Bounds on the spread of a 5a₁ hole in H₂NNa

H₂NNa is planar (yz), with N–Na in that order along the twofold axis z. It has N–H = 1.02 Å, N–Na = 2.07 Å and ∠HNNa = 128°. Ĥ is the Coulomb Hamiltonian of 8 electrons (12 more are frozen) in 9 orbitals: 5a₁² 2b₂² 6a₁² 2b₁² of Hartree–Fock (RHF) in cc-pVDZ, and the span of their 5 most occupied MP2 natural virtuals. Its rounded integrals define a finite-basis problem, not the continuum one. Energies are in eV, with totals counted from E(RHF) = −217.438 Eh. The Fock levels are 5a₁ −25.94 (65% on N), 2b₂ −13.18 (57% on N), 6a₁ −9.74 (82% on N), 2b₁ −6.79 (93% on N), 3b₁ 20.00, 7a₁ 20.21, 3b₂ 20.66 (56% on H), 8a₁ 22.02 and 4b₂ 28.30. Percentages are uncertified weights of orbitals on sets of like atoms and, below, of vectors in excitations i → a of the RHF determinant (only the largest are listed).

ψ is the lowest of 1408 ¹A₁ states (in C₂v). An electron is suddenly removed from 5a₁. Bound the probability F(t) that the ion is left less than t above ψ, from k Lanczos steps on the normalized hole state. Their diagonal and off-diagonal elements a_k and b_k are fixed by its first 2k energy moments (ψ comes from an untimed, verified diagonalization). Bounds are rounded outwards. Widths are taken from the printed bounds; other table entries, intermediate steps and diagnostics use unrounded values.

The 5a₁ spin orbital has occupation 0.9913, and its hole spreads over 1552 ²A₁ states with mean a₁ = 26.558, against Koopmans' 25.94. The variance, b₁² = 9.282², is 26% 5a₁ 2b₁ → 3b₁, 19% 5a₁ 6a₁ → 7a₁ and 14% 5a₁ 2b₂ → 3b₂. By Cantelli, F(15) ≤ 9.282²/(9.282² + 11.558²) ≈ 0.393 and F(51) ≥ 24.442²/(9.282² + 24.442²) ≈ 0.873.

With a₂ = 56.142 and b₂ = 16.739, the orthonormal polynomials at t = 33 are p₁ = 6.442/9.282 = 0.6940 and p₂ = (−23.142×0.6940 − 9.282)/16.739 = −1.5140. So a line at 33 can hold at most 1/(1 + 0.6940² + 1.5140²) < 0.266. It does so when the Lanczos matrix is extended to 3×3 with the diagonal element 33 − 16.739×0.6940/(−1.5140) ≈ 40.7, which gives the rounded weights 0.7002 at 22, 0.2650 at 33 and 0.0349 at 68.3. By the Chebyshev–Markov–Stieltjes inequalities, its weight below t, without and with that line, encloses the true one: F(33) is in [0.700, 0.966]. No gap is needed.

The chain goes on with (a, b) = (70.6, 30.9), (75.5, 36.3), …, and 32 steps take 85 ms. The table bounds F(t), and its last row the most that any cell of a fine partition of the energy axis can hold:
t | k = 1 | k = 2 | k = 4 | k = 8 | k = 16 | k = 32
15 | [0, 0.393] | [0, 0.114] | [0, 0.025] | [0, 0.013] | [0, 0.001] | [0, 0.001]
21 | [0, 0.737] | [0, 0.541] | [0, 0.350] | [0, 0.289] | [0, 0.093] | [0, 0.001]
24 | [0, 0.930] | [0, 0.929] | [0.044, 0.899] | [0.105, 0.874] | [0.350, 0.779] | [0.593, 0.698]
27 | [0.002, 1] | [0.245, 0.956] | [0.528, 0.920] | [0.606, 0.903] | [0.698, 0.876] | [0.807, 0.842]
30 | [0.120, 1] | [0.547, 0.961] | [0.709, 0.932] | [0.750, 0.920] | [0.811, 0.901] | [0.835, 0.877]
33 | [0.324, 1] | [0.700, 0.966] | [0.779, 0.944] | [0.808, 0.933] | [0.853, 0.916] | [0.881, 0.907]
39 | [0.642, 1] | [0.821, 0.975] | [0.841, 0.964] | [0.872, 0.948] | [0.897, 0.934] | [0.905, 0.921]
51 | [0.873, 1] | [0.893, 0.997] | [0.909, 0.990] | [0.923, 0.977] | [0.937, 0.961] | [0.942, 0.952]
any one line | ≤ 1 | ≤ 0.94 | ≤ 0.89 | ≤ 0.84 | ≤ 0.58 | ≤ 0.35

Diagonalization (uncertified) finds the main lines 0.34 at 21.75 (34% 5a₁ hole), 0.34 at 23.69 (45% 2b₁² → 7a₁), 0.14 at 25.75 (52% 6a₁ 2b₁ → 3b₁) and 0.035 at 31.35 (42% 6a₁² → 8a₁). The widest interval left, at t = 24, is 0.31 eV from the line at 23.69. At k = 32, the moments prove that no state of the ion holds half of the 5a₁ hole, so the orbital picture fails for it.

For each hole, the same bounds on F at a window's two ends bound the weight in it:
hole | occupation | a₁ | b₁ | k | heaviest Ritz line | window | weight in it
5a₁ | 0.991 | 26.56 | 9.28 | 32 | 0.344 at 21.75 | 20 to 24 | [0.592, 0.698]
2b₂ | 0.985 | 14.11 | 7.72 | 32 | 0.946 at 12.37 | 10 to 14 | [0.946, 0.947]
6a₁ | 0.984 | 10.63 | 8.18 | 32 | 0.938 at 8.65 | 7 to 11 | [0.937, 0.939]
2b₁ | 0.984 | 7.58 | 8.04 | 32 | 0.938 at 5.63 | 4 to 8 | [0.937, 0.939]